A particle in a convex heptagon

The vertices are A(1, 0), B(2, 0), C(3, 1), D(2, 3), E(1, 3), F(0, 2) and G(0, 1). Bound the lowest eigenvalue λ of the continuum −∇² with hard walls.

Bounds are rounded outwards (lower ones down, upper ones up), and mean energies are rounded up. Gaps and errors come from the printed bounds.

Each side has a linear function d that vanishes on it, and a point's distance from it is d/|∇d|.

side | function | length | value at (3/2, 3/2) | length/distance
AB | d₁ = y | 1 | 3/2 | 2/3
BC | d₂ = y + 2 − x | √2 | 2 | 1
CD | d₃ = 7 − 2x − y | √5 | 5/2 | 2
DE | d₄ = 3 − y | 1 | 3/2 | 2/3
EF | d₅ = x + 2 − y | √2 | 2 | 1
FG | d₆ = x | 1 | 3/2 | 2/3
GA | d₇ = x + y − 1 | √2 | 2 | 1

The area is S = 6.5, the perimeter P = 9.47871, and the last column adds up to Q = 7.0000. As 2d₃ + d₅ + 3d₇ = 13, the inradius is R ≤ 13/(2√5 + √2 + 3√2) ≤ 1.284. With j = 2.4048255… the first zero of J₀, the classical inequalities for convex regions give:

name | inequality | bound
Hersch | λ ≥ (π/2R)² | 1.496
Makai | λ ≥ (πP/4S)² | 1.311
Faber–Krahn | λ ≥ πj²/S | 2.795
Pólya–Szegő | λ ≤ j²Q/2S | 3.115
Pólya | λ ≤ (πP/2S)² | 5.248

Next, |∇ψ|² = (1/13)(2∂xψ − 3∂yψ)² + (1/13)(3∂xψ + 2∂yψ)². The longest chords in these directions are (4/5)×(2, −3) (between E and (13/5, 3/5)) and (3/4)×(3, 2) (between G and (9/4, 5/2)). On a chord t×v, the squared derivative along v costs at least π²/t², so λ ≥ π²(25/208 + 16/117) ≥ 2.535.

Barta's bound is the infimum of −∇²φ/φ for a positive φ. With φ = d₁^0.4 d₂^0.7 d₃^0.8 d₄^0.4 d₅^0.7 d₆^0.4 d₇^0.7 that ratio is

0.24/d₁² + 0.42/d₂² + 0.8/d₃² + 0.24/d₄² + 0.42/d₅² + 0.24/d₆² + 0.42/d₇² − 0.56/(d₁d₂) + 0.64/(d₁d₃) + 0.32/(d₁d₄) + 0.56/(d₁d₅) − 0.56/(d₁d₇) − 1.12/(d₂d₃) + 0.56/(d₂d₄) + 1.96/(d₂d₅) + 0.56/(d₂d₆) − 0.64/(d₃d₄) + 1.12/(d₃d₅) + 1.28/(d₃d₆) + 3.36/(d₃d₇) − 0.56/(d₄d₅) + 0.56/(d₄d₇) − 0.56/(d₅d₆) − 0.56/(d₆d₇).

Exact Bernstein coefficients on 13 triangles show it to be at least 2.15. At (1.2, 1.3), where d = (1.3, 2.1, 3.3, 1.7, 1.9, 1.2, 1.5), it is 2.157. This bound is below Faber–Krahn's.

Crouzeix–Raviart elements prove λ₂ ≥ 6.75, so Temple's bound is mean − variance/(6.75 − mean). The trial states are d₁d₂d₃d₄d₅d₆d₇ times a polynomial. The mean energy and variance below belong to the polynomial that is best for Temple, and Rayleigh's upper bound has its own.

degree | terms | mean | variance | Temple | Rayleigh | gap/Rayleigh | time
0 | 1 | 3.355 | 4.346 | 2.074 | 3.355 | 38% | 9 ms
1 | 3 | 3.2074 | 3.715 | 2.158 | 3.095 | 30% | 10 ms
2 | 6 | 3.2213 | 3.513 | 2.225 | 2.965 | 25% | 10 ms
4 | 15 | 3.176 | 2.647 | 2.435 | 2.912 | 16% | 20 ms
6 | 28 | 3.079 | 1.906 | 2.559 | 2.901 | 12% | 30 ms
8 | 45 | 3.0265 | 1.484 | 2.627 | 2.8971 | 9.3% | 50 ms

Lehmann–Goerisch with 726 quintic finite-element functions gives 2.894742 ≤ λ ≤ 2.894750. Measured from the latter, Temple's error at degree 8 is about 110 times Rayleigh's. At G, with 135.0°, ψ grows as r^1.33, but these polynomials as r².